Quantum bond vibrations in a C₁₅H₁₃⁺ skeleton with one five-membered ring and one six-membered ring

In a Su–Schrieffer–Heeger model without Coulomb terms, 14 π electrons in all, each of spin ½, move on 15 carbon atoms, bonded along 1–2–3–4–5–6–7–8–9–10–5, 3–15–6, 8–11–12–13–14. The one-electron matrix h has −t on each of the 16 bonds, and each t is the coordinate of its own untruncated oscillator, with the potential (t − 1)²/κ and the quantum ω. In units of an unstrained bond's hopping, κ = 0.6 and ω = 0.1. Enclose the ground energy E, counted from the free oscillators' zero-point energy.

Bounds are rounded outwards (lower ones down, upper ones up), and both terms of a bond's energy are rounded so as to lower it. The tables' gaps come from the printed numbers.

At t = 1, det(x + h) = x¹⁵ − 16x¹³ + 99x¹¹ − 2x¹⁰ − 303x⁹ + 16x⁸ + 486x⁷ − 44x⁶ − 397x⁵ + 52x⁴ + 146x³ − 26x² − 18x + 4. The occupied Hückel levels are −2.404, −1.946, −1.589, −1.273, −1.192, −0.674, −0.448, which before rounding give −19.054. A Lewis structure that doubles 2–3, 4–5, 6–15, 7–8, 9–10, 11–12, 13–14, at t = 1.6, gives E ≤ −7·2.6 = −18.2.

At any geometry the electrons' energy is at least −tr|X| − μ, with X = h − μ, and tr|X| ≤ tr(A + XA⁻¹X)/2 for every matrix A > 0. That is quadratic in the t's, so H lies above a set of softened harmonic oscillators. For μ = 0 and a diagonal A, each atom adds −A/2. A bond gains −ct², with c the mean of 1/A on its two atoms, and its ground energy is −c/(1 − κc) + (ω/2)(√(1 − κc) − 1).
A = 2.1, as in McClelland's bound, gives E ≥ −15·1.05 − 16(0.6667 + 0.0078) = −26.542. Better, take A = 1.5 on the two atoms with one bond, 2 on the nine atoms with two bonds and 2.4 on the four atoms with three bonds:
two bonds of type 1–2: c = 7/12, 1 − κc = 13/20, energy −0.8975 − 0.0097
three bonds of type 2–2: c = 1/2, 1 − κc = 7/10, energy −0.7143 − 0.0082
ten bonds of type 2–3: c = 11/24, 1 − κc = 29/40, energy −0.6322 − 0.0075
one bond of type 3–3: c = 5/12, 1 − κc = 3/4, energy −0.5556 − 0.0067
So E ≥ −(2·1.5 + 9·2 + 4·2.4)/2 − 2·0.9072 − 3·0.7225 − 10·0.6397 − 1·0.5623 = −26.2412.

From above, relaxing the bonds to t = 1 + κp, with p the bond order, moves the levels to −3.19, −2.62, −2.20, −1.75, −1.63, −1.05, −0.73, at an elastic cost of 3.680. From the unrounded levels, that determinant gives E ≤ −22.680, and mixing in states with one phonon and one electron–hole pair gives E ≤ −22.736 (30 ms). The unrounded levels' HOMO–LUMO gap goes from 0.200 to 0.438. The tables give upper minus lower bound relative to the upper bound's gain over Hückel, here 3.682. The choice A = |X|, with μ at the Fermi level, makes the inequality exact at one geometry. At the relaxed one its diagonal is 1.44, 1.88, 2.09, 1.53, 2.08, 2.09, 1.73, 2.10, 1.78, 1.77, 1.77, 1.75, 1.92, 1.39, 1.55. The first two rows are worked above, and the last bound is a separate certificate with a full matrix A.
A | E ≥ | gap
a number | −26.542 | 103%
by number of bonds | −26.2412 | 95%
|X| with every t ≈ 1.36 | no bound: the oscillators are unstable | undefined
|X| at the relaxed geometry | no bound: the oscillators are unstable | undefined
optimized (40 ms) | −23.010 | 7.4%

The optimized A leaves frequencies of 0.27, 0.38, 0.50, 0.52, 0.57, 0.58, 0.59, 0.67, 0.69, 0.72, 0.74, 0.80, 0.81, 0.82, 0.83, 0.85 times ω. Against the determinant it loses 0.330, 14% of that in the potential's minimum and 86% in zero-point energy, while the phonon admixture gains 0.056. Uncertified:
bonds | Hückel p | relaxed t | mean t in the lower bound
1–2 | 0.90 | 1.56 | 1.54
2–3 | 0.42 | 1.21 | 1.23
3–4 | 0.53 | 1.29 | 1.32
3–15 | 0.66 | 1.44 | 1.38
4–5 | 0.54 | 1.33 | 1.32
5–6 | 0.49 | 1.29 | 1.27
5–10 | 0.57 | 1.34 | 1.34
6–7 | 0.69 | 1.45 | 1.41
6–15 | 0.42 | 1.19 | 1.25
7–8 | 0.46 | 1.26 | 1.30
8–9 | 0.60 | 1.37 | 1.34
8–11 | 0.53 | 1.29 | 1.29
9–10 | 0.67 | 1.40 | 1.40
11–12 | 0.70 | 1.46 | 1.45
12–13 | 0.53 | 1.27 | 1.28
13–14 | 0.82 | 1.53 | 1.52

one change | range of relaxed t | E ≥, relaxed A | E ≥, optimized A | E ≤ | gap
ω = 0.03 | as above | unstable | −22.800 | −22.698 | 2.8%
ω = 0.3 | as above | unstable | −23.514 | −22.825 | 18%
ω = 0.5 | as above | unstable | −23.948 | −22.897 | 27%
ω = 1 | as above | unstable | −24.898 | −23.036 | 47%
κ = 0.1 | 1.04 to 1.09 | −19.729 | −19.724 | −19.664 | 9.8%
κ = 0.2 | 1.08 to 1.18 | −20.400 | −20.386 | −20.275 | 9.1%
κ = 0.3 | 1.11 to 1.28 | −21.070 | −21.043 | −20.887 | 8.5%
κ = 1.2 | 1.28 to 2.14 | unstable | −26.995 | −26.496 | 6.7%
κ = 1.5 | 1.31 to 2.44 | unstable | −29.023 | −28.409 | 6.6%